Density-matrix bounds for hydrazine (H₂NNH₂) as the N1–N2 bond stretches, (6e, 6o)

The model geometry is C2, with these bond lengths in Å: N1–N2 1.40; N1–H1, N2–H3 1.02; N1–H2, N2–H4 1.01. Angles: H1–N1–N2 114°, H2–N1–N2 110°. Dihedrals: H1–N1–N2–H3 −32°, H2–N1–N2–H3 91°. From there N1–N2 is set to r = 1.2, 1.4, 1.7, 2, 2.4, 2.8 and 3.5 Å, the pieces moving rigidly. At each point H is the Coulomb Hamiltonian of 6 electrons in the 6 natural orbitals of a ¹A CASSCF/cc-pVDZ solution, with 6 inner orbitals (3 a, 3 b) kept full. This finite model is defined by its integrals in double precision, and its lower bounds say nothing about the continuum.

Orbitals at 1.4 Å (C2 labels; main atomic weights):
1 (a): mixed; N 2p 55%, H1/H3 1s 29%
2 (b): σ(N1–H1, N2–H3); N 2p 50%, H1/H3 1s 41%
3 (a): σ(N1–N2); N 2p 87%
4 (b): σ*(N1–N2); N 2p 54%, N 2s 31%
5 (a): σ*(N1–H1, N2–H3); H1/H3 1s 56%, N 2p 23%
6 (b): σ*(N–N, N–H); N 2p 52%, H1/H3 1s 45%

E(r) is H's lowest singlet eigenvalue, in millihartree (mEh) from −111.185 hartree. The correlation energy will mean its depth below the restricted Hartree–Fock solution of H that is reached from Φ, the closed-shell determinant of these orbitals with most weight in that state. How do the lower bounds hold up along this path, and do MP2 or coupled cluster fall below them?

Energy bounds are rounded outwards (lower ones down, upper ones up), and MP2, CCSD and CCSD(T) energies towards E. The bounds' gaps, and the percentages that follow, come from the printed numbers, and are rounded up where marked ≤.

⟨H⟩ is linear in the one- and two-electron density matrices (the moments), so its minimum under conditions that every state obeys is a lower bound, here certified in interval arithmetic. The minimizing moments are called the optimum. With annihilators a, occupations n = a†a and their total N, ⟨B†B⟩ ≥ 0 for any linear combination B of monomials aa (D), a†a† (Q) or a†a (G). For aaa (T1) or a†aa (T2), the three-electron terms cancel in ⟨B†B + BB†⟩ ≥ 0. The moments are spin-invariant, and obey the sum rules ⟨X(N − 6)⟩ = ⟨XS_z⟩ = 0 for X = 1 or a†a.

Full CI gives the trial state Ψ (¹A), which is numerically exact, so the gaps below are the lower bounds' own slack.
r | natural occupations | weight of Φ | correlation energy | E ≤
1.2 Å | 1.99 1.98 1.98 0.02 0.02 0.01 | 0.97 | 59.9 | −12.401
1.4 Å | 1.98 1.98 1.97 0.03 0.02 0.02 | 0.97 | 68.5 | −68.337
1.7 Å | 1.98 1.98 1.93 0.07 0.02 0.02 | 0.95 | 85.7 | −41.466
2 Å | 1.98 1.98 1.81 0.19 0.02 0.02 | 0.88 | 114 | 0.994
2.4 Å | 1.98 1.98 1.45 0.55 0.02 0.02 | 0.71 | 179 | 24.186
2.8 Å | 1.98 1.98 1.20 0.80 0.02 0.02 | 0.59 | 237 | 24.574
3.5 Å | 1.98 1.98 1.06 0.94 0.02 0.02 | 0.52 | 287 | 22.721

Lower bounds, with each gap as a share of the correlation energy:
r | DQ | DQG | DQG+T1 | DQG+T1+T2
1.2 Å | −130.4 (197%) | −15.22 (4.7%) | −12.800 (0.67%) | −12.446 (0.075%)
1.4 Å | −205.8 (201%) | −71.34 (4.4%) | −68.875 (0.79%) | −68.423 (0.13%)
1.7 Å | −204.9 (191%) | −45.06 (4.2%) | −42.358 (1.0%) | −41.598 (0.15%)
2 Å | −404 (355%) | −3.51 (4.0%) | −0.161 (1.0%) | 0.878 (0.10%)
2.4 Å | −620 (360%) | 19.92 (2.4%) | 23.688 (0.28%) | 24.146 (0.022%)
2.8 Å | −759 (331%) | 21.44 (1.3%) | 24.430 (0.061%) | 24.564 (0.0042%)
3.5 Å | −920 (328%) | 20.70 (0.70%) | 22.692 (0.010%) | 22.719 (≤ 0.00070%)
mean seconds | 0.08 | 0.2 | 0.3 | 1.1

Next is the DQG optimum, uncertified. An eigenvalue is the least value of a condition's mean square over B with coefficients of norm 1 (– if above −10⁻⁵).
r | DQG gap | largest difference from Ψ's occupations | T1 eigenvalue | T2 eigenvalue | gap closed by T1
1.2 Å | 2.819 | 0.0015 | −0.0020 | −0.0032 | 86%
1.4 Å | 3.003 | 0.0024 | −0.0027 | −0.0041 | 82%
1.7 Å | 3.594 | 0.0028 | −0.0032 | −0.0057 | 75%
2 Å | 4.504 | 0.0027 | −0.0039 | −0.0074 | 74%
2.4 Å | 4.266 | 0.0058 | −0.0048 | −0.0087 | 88%
2.8 Å | 3.134 | 0.022 | −0.0050 | −0.0087 | 95%
3.5 Å | 2.021 | 0.028 | −0.0062 | −0.0089 | 99%

At 1.4 Å, Ψ has the leading weights |222000⟩ 0.968, |220200⟩ 0.0047, |112011⟩ 0.0046 (digits are occupations of that point's natural orbitals, in order). The DQG optimum violates T2, for example on orbitals 3 [σ(N1–N2)], 4 [σ*(N1–N2)] and 6 [σ*(N–N, N–H)]. Take B₁ = a†₄↓a₆↑a₃↑ and B₂ = a†₄↓a₄↑a₃↑ (braces are anticommutators).
rounded mean of | Ψ | DQG
{B₁†, B₁} = n₃↑(1−n₄↓)n₆↑ + (1−n₃↑)n₄↓(1−n₆↑) = n₄↓ − n₃↑n₄↓ + n₃↑n₆↑ − n₄↓n₆↑ | 0.0108 | 0.0091
{B₂†, B₂} = n₃↑n₄↑(1−n₄↓) + (1−n₃↑)(1−n₄↑)n₄↓ | 0.0041 | 0.0019
{B₁†, B₂} = [n₃↑(1−n₄↓) − (1−n₃↑)n₄↓]a†₆↑a₄↑ = (n₃↑ − n₄↓)a†₆↑a₄↑ | −0.0063 | −0.0054
In the last column the cross term's size exceeds the Cauchy–Schwarz limit √(0.0091×0.0019) = 0.0042. For B = B₁ + 2B₂, ⟨B†B + BB†⟩ = 0.0091 + 4×0.0019 − 4×0.0054 = −0.0049, against 0.0020 in Ψ. Alone, this 2×2 block gives E ≥ −71.18, closing 5.3% of the gap.

That optimum also violates T1, for example on orbitals 1 [mixed], 2 [σ(N1–H1, N2–H3)], 3 [σ(N1–N2)] and 4 [σ*(N1–N2)]. Take B₁ = a₄↑a₂↑a₁↑ and B₂ = a₄↑a₃↑a₂↑.
rounded mean of | Ψ | DQG
{B₁†, B₁} = n₁↑n₂↑n₄↑ + (1−n₁↑)(1−n₂↑)(1−n₄↑) = 1 − n₁↑ − n₂↑ − n₄↑ + n₁↑n₂↑ + n₁↑n₄↑ + n₂↑n₄↑ | 0.0072 | 0.0049
{B₂†, B₂} = n₂↑n₃↑n₄↑ + (1−n₂↑)(1−n₃↑)(1−n₄↑) | 0.0031 | 0.0029
{B₁†, B₂} = −[n₂↑n₄↑ − (1−n₂↑)(1−n₄↑)]a†₁↑a₃↑ = (1 − n₂↑ − n₄↑)a†₁↑a₃↑ | 0.0039 | 0.0051
In the last column the cross term's size exceeds the Cauchy–Schwarz limit √(0.0049×0.0029) = 0.0038. For B = B₁ − B₂, ⟨B†B + BB†⟩ = 0.0049 + 0.0029 − 2×0.0051 = −0.0024, against 0.0025 in Ψ. Alone, this 2×2 block gives E ≥ −71.26, closing 2.7% of the gap.

At 2 Å, where the DQG gap is largest in mEh, Ψ has the leading weights |222000⟩ 0.885, |220200⟩ 0.091, |112011⟩ 0.0081. The DQG optimum violates T2, for example on orbitals 1 [mixed], 3 [σ(N1–N2)], 4 [σ*(N1–N2)] and 6 [σ*(N1–H1, N2–H3)]. Take B₁ = a†₆↓a₄↓a₄↑ and B₂ = a†₁↑a₄↑a₃↑.
rounded mean of | Ψ | DQG
{B₁†, B₁} = n₄↑n₄↓(1−n₆↓) + (1−n₄↑)(1−n₄↓)n₆↓ = n₆↓ + n₄↑n₄↓ − n₄↑n₆↓ − n₄↓n₆↓ | 0.1003 | 0.0983
{B₂†, B₂} = (1−n₁↑)n₃↑n₄↑ + n₁↑(1−n₃↑)(1−n₄↑) | 0.0012 | 0.0000
{B₁†, B₂} = −[n₄↑ + (1−n₄↑)]a†₁↑a†₄↓a₆↓a₃↑ = −a†₁↑a†₄↓a₆↓a₃↑ | 0.0064 | 0.0118
In the last column B₂ has a mean square of about zero, which by Cauchy–Schwarz leaves no room for such a cross term. For B = B₁ − 6B₂, ⟨B†B + BB†⟩ = 0.0983 + 36×0.0000 − 12×0.0118 = −0.0433, against 0.0667 in Ψ. Alone, this 2×2 block gives E ≥ −3.40, closing 2.4% of the gap.

That optimum also violates T1, for example on orbitals 2 [mixed], 3 [σ(N1–N2)], 4 [σ*(N1–N2)] and 5 [σ*(N1–H1, N2–H3)]. Take B₁ = a₅↑a₃↓a₃↑ and B₂ = a₄↑a₃↑a₂↓.
rounded mean of | Ψ | DQG
{B₁†, B₁} = n₃↑n₃↓n₅↑ + (1−n₃↑)(1−n₃↓)(1−n₅↑) = 1 − n₃↑ − n₃↓ − n₅↑ + n₃↑n₃↓ + n₃↑n₅↑ + n₃↓n₅↑ | 0.1002 | 0.1008
{B₂†, B₂} = n₂↓n₃↑n₄↑ + (1−n₂↓)(1−n₃↑)(1−n₄↑) | 0.0011 | 0.0000
{B₁†, B₂} = −[n₃↑ + (1−n₃↑)]a†₃↓a†₅↑a₄↑a₂↓ = −a†₃↓a†₅↑a₄↑a₂↓ | −0.0066 | −0.0121
In the last column B₂ has a mean square of about zero, which by Cauchy–Schwarz leaves no room for such a cross term. For B = B₁ + 6B₂, ⟨B†B + BB†⟩ = 0.1008 + 36×0.0000 − 12×0.0121 = −0.0444, against 0.0606 in Ψ. Alone, this 2×2 block gives E ≥ −3.41, closing 2.2% of the gap.

At 3.5 Å, Ψ has the leading weights |222000⟩ 0.518, |220200⟩ 0.459, |112011⟩ 0.0052. The DQG optimum violates T2, for example on orbitals 3 [σ(N1–N2)], 4 [σ*(N1–N2)] and 5, 6 [σ*(N1–H1, N2–H3)]. Take B₁ = a†₅↓a₆↑a₄↑, B₂ = a†₆↓a₅↑a₄↑ and B₃ = a†₄↓a₄↑a₃↑.
rounded mean of | Ψ | DQG
{B₁†, B₁} = n₄↑(1−n₅↓)n₆↑ + (1−n₄↑)n₅↓(1−n₆↑) = n₅↓ − n₄↑n₅↓ + n₄↑n₆↑ − n₅↓n₆↑ | 0.0051 | 0.0056
{B₂†, B₂} = n₄↑n₅↑(1−n₆↓) + (1−n₄↑)(1−n₅↑)n₆↓ | 0.0051 | 0.0053
{B₃†, B₃} = n₃↑n₄↑(1−n₄↓) + (1−n₃↑)(1−n₄↑)n₄↓ | 0.0023 | 0.0010
{B₁†, B₂} = −[n₄↑ + (1−n₄↑)]a†₆↑a†₆↓a₅↓a₅↑ = −a†₆↑a†₆↓a₅↓a₅↑ | −0.0049 | −0.0058
{B₁†, B₃} = −[n₄↑ + (1−n₄↑)]a†₄↓a†₆↑a₅↓a₃↑ = −a†₄↓a†₆↑a₅↓a₃↑ | 0.0000 | 0.0019
{B₂†, B₃} = −[n₄↑ + (1−n₄↑)]a†₄↓a†₅↑a₆↓a₃↑ = −a†₄↓a†₅↑a₆↓a₃↑ | 0.0000 | 0.0021
For B = B₁ + B₂ − B₃, the last column gives ⟨B†B + BB†⟩ = 0.0056 + 0.0053 + 0.0010 − 2×0.0058 − 2×0.0019 − 2×0.0021 = −0.0077, against 0.0027 in Ψ. Alone, this 3×3 block, the better of two tried, gives E ≥ 20.822, closing 6.0% of the gap.

MP2, CCSD (iterated from the CISD amplitudes) and CCSD(T) are floating-point values for the same H, on the restricted Hartree–Fock solution that Φ relaxes to. A value below a lower bound is marked with the first rung that shows it. Unmarked values lie above E.
r | HOMO–LUMO gap (hartree) | MP2 | CCSD | CCSD(T)
1.2 Å | 1.33 | 3.8 | −12.313 | −12.369
1.4 Å | 1.33 | −49.6 | −68.186 | −68.272
1.7 Å | 0.88 | −16.2 | −41.12 | −41.295
2 Å | 0.57 | 39.7 | 1.64 | 1.31
2.4 Å | 0.34 | 92.4 | 24.78 | 24.381
2.8 Å | 0.24 | 100.4 | 24.680 | 24.491 < DQG+T1+T2
3.5 Å | 0.17 | 61.2 | 22.47 < DQG+T1 | 22.43 < DQG+T1
CCSD(T) is below this H's exact energy at 2.8 Å and 3.5 Å, at 3.5 Å by at least 22.719 − 22.43 = 0.289 mEh (0.10% of the correlation energy). CCSD is below this H's exact energy at 3.5 Å, by at least 22.719 − 22.47 = 0.249 mEh (0.087% of the correlation energy).

One point's lower bound and another's upper bound enclose E(3.5 Å) − E(1.4 Å), which the trial energies put at 91.058.
conditions | at least | at most | width over that
DQG | 20.70 − (−68.337) = 89.037 | 22.721 − (−71.34) = 94.061 | 5.5%
DQG+T1 | 22.692 − (−68.337) = 91.029 | 22.721 − (−68.875) = 91.596 | 0.62%
DQG+T1+T2 | 22.719 − (−68.337) = 91.056 | 22.721 − (−68.423) = 91.144 | 0.097%
DQG proves that 1.4 Å is the lowest of these points in this orbital space, whereas DQ cannot rule out 1.2 Å, 1.7 Å, 2 Å, 2.4 Å, 2.8 Å or 3.5 Å.